One electron on the bare nuclei of vinyl chloride

The 6 nuclei of C₂H₃Cl are fixed by this idealized Z-matrix, in bohr and degrees:
C1
C2 C1 2.5
Cl3 C2 3.25 C1 123
H4 C1 2.05 C2 122 Cl3 0
H5 C1 2.05 C2 121 Cl3 180
H6 C2 2.05 C1 124 H4 180
One nonrelativistic electron in ℝ³ has H = −½Δ − Σ Zᵢ/rᵢ in atomic units. We enclose the deepest levels of this ion, C₂H₃Cl³¹⁺.

Bounds are rounded outwards (lower ones down, upper ones up). Percentages come from the printed numbers.

Near a nucleus Z, the other 5 attract by Φ + U₁ + U₂ + …, where the multipole Uₗ has the angular mean square (Mₗrˡ)²/(2l+1), so M₁ is the field. Its 1s level should be near e = −Z²/2 − Φ. Distances are shown rounded, but all sums use them unrounded.
Cl3: Φ = 6/5.07 + 6/3.25 + 1/5.45 + 1/6.96 + 1/4.47 ≈ 3.582, so e ≈ −148.082. The fields, 0.57 from C2, 0.23 from C1, 0.050 from H6, 0.034 from H4 and 1 more, combine to M₁ = 0.876; M₂ = 0.223 and M₃ = 0.060.

Cutting space into disjoint balls and their exterior, with Neumann conditions, lowers every level. For a nucleus alone in a ball of radius d, the slopes of hydrogen's regular s and p solutions at Zd give floors, in units of Z²: Cl (d = 0.9) has its first two levels above −0.501×289 and −0.126×289; C (d = 0.7) has no level under −0.522×36; H (d = 0.6) has no level under −2.557. In Cl3's ball the others attract by at most Σ Z/(distance − 0.9) ≈ 6/4.17 + 6/2.35 + 1/4.55 + 1/6.06 + 1/3.57, which rounds up to 4.7. The exterior's potential is harmonic, so it is lowest on some ball's surface. For each ball, here are that attraction, the floors under its first two levels, and the floor under the potential on its surface.
ball | others | first | second | surface
C1 | 9.1 | −27.9 | – | −17.7
C2 | 11.4 | −30.2 | – | −20.0
Cl3 | 4.7 | −149.5 | −41.2 | −23.6
H6 (the worst H) | 10.8 | −13.4 | – | −12.5
So at most one level lies under ρ = −41.2, set by Cl3's second level, and the ground energy is at least −149.5, against −512 for the united atom. The balls tried give no ρ a full hartree above the 1s levels of C, so those aren't enclosed.

With that count, Temple's lower bound lies about σ²/(−41.2 − e) under the energy of a trial function with variance σ². A plain 1s has σ² ≈ M₁²/Z² + 9M₂²/2Z⁴ + 45M₃²/Z⁶. The factor 1 + Σ Uₗ(1/(lZ²) + r/((l+1)Z)), over l ≤ L, cancels those multipoles and gains about 9M₁²/4Z⁴ + 15M₂²/2Z⁶ + 525M₃²/8Z⁸.
Cl3: σ² ≈ 0.876²/289 + 0.223²/18560 + 0.060²/536390 ≈ 0.0027, and with every remainder bounded it is at most 0.0027, costing 0.0027/107 = 2.5×10⁻⁵. Polarizing gains 2.1×10⁻⁵ + 1.5×10⁻⁸ + 3.4×10⁻¹¹, and leaves σ² ≤ 2.9×10⁻⁶, 1.1×10⁻⁸, 3.2×10⁻⁹ for L = 1, 2, 3.

Temple's and Ritz's bounds take 70 ms of interval arithmetic. The table has the level's enclosure without polarization, its widths before rounding as L grows, and the best enclosure.
level | near | L=0 | widths at L=1, 2, 3 | best | width/Φ
1 | Cl3 | [−148.081595, −148.081569] | 3×10⁻⁸, 1×10⁻¹⁰, 4×10⁻¹¹ | [−148.081590077, −148.081590076] | 3×10⁻⁸%

To more digits Cl3's e is in [−148.0815695, −148.0815694], so level 1 lies between 2.05×10⁻⁵ and 2.07×10⁻⁵ below it. The balls' −149.5 was 0.96% too low.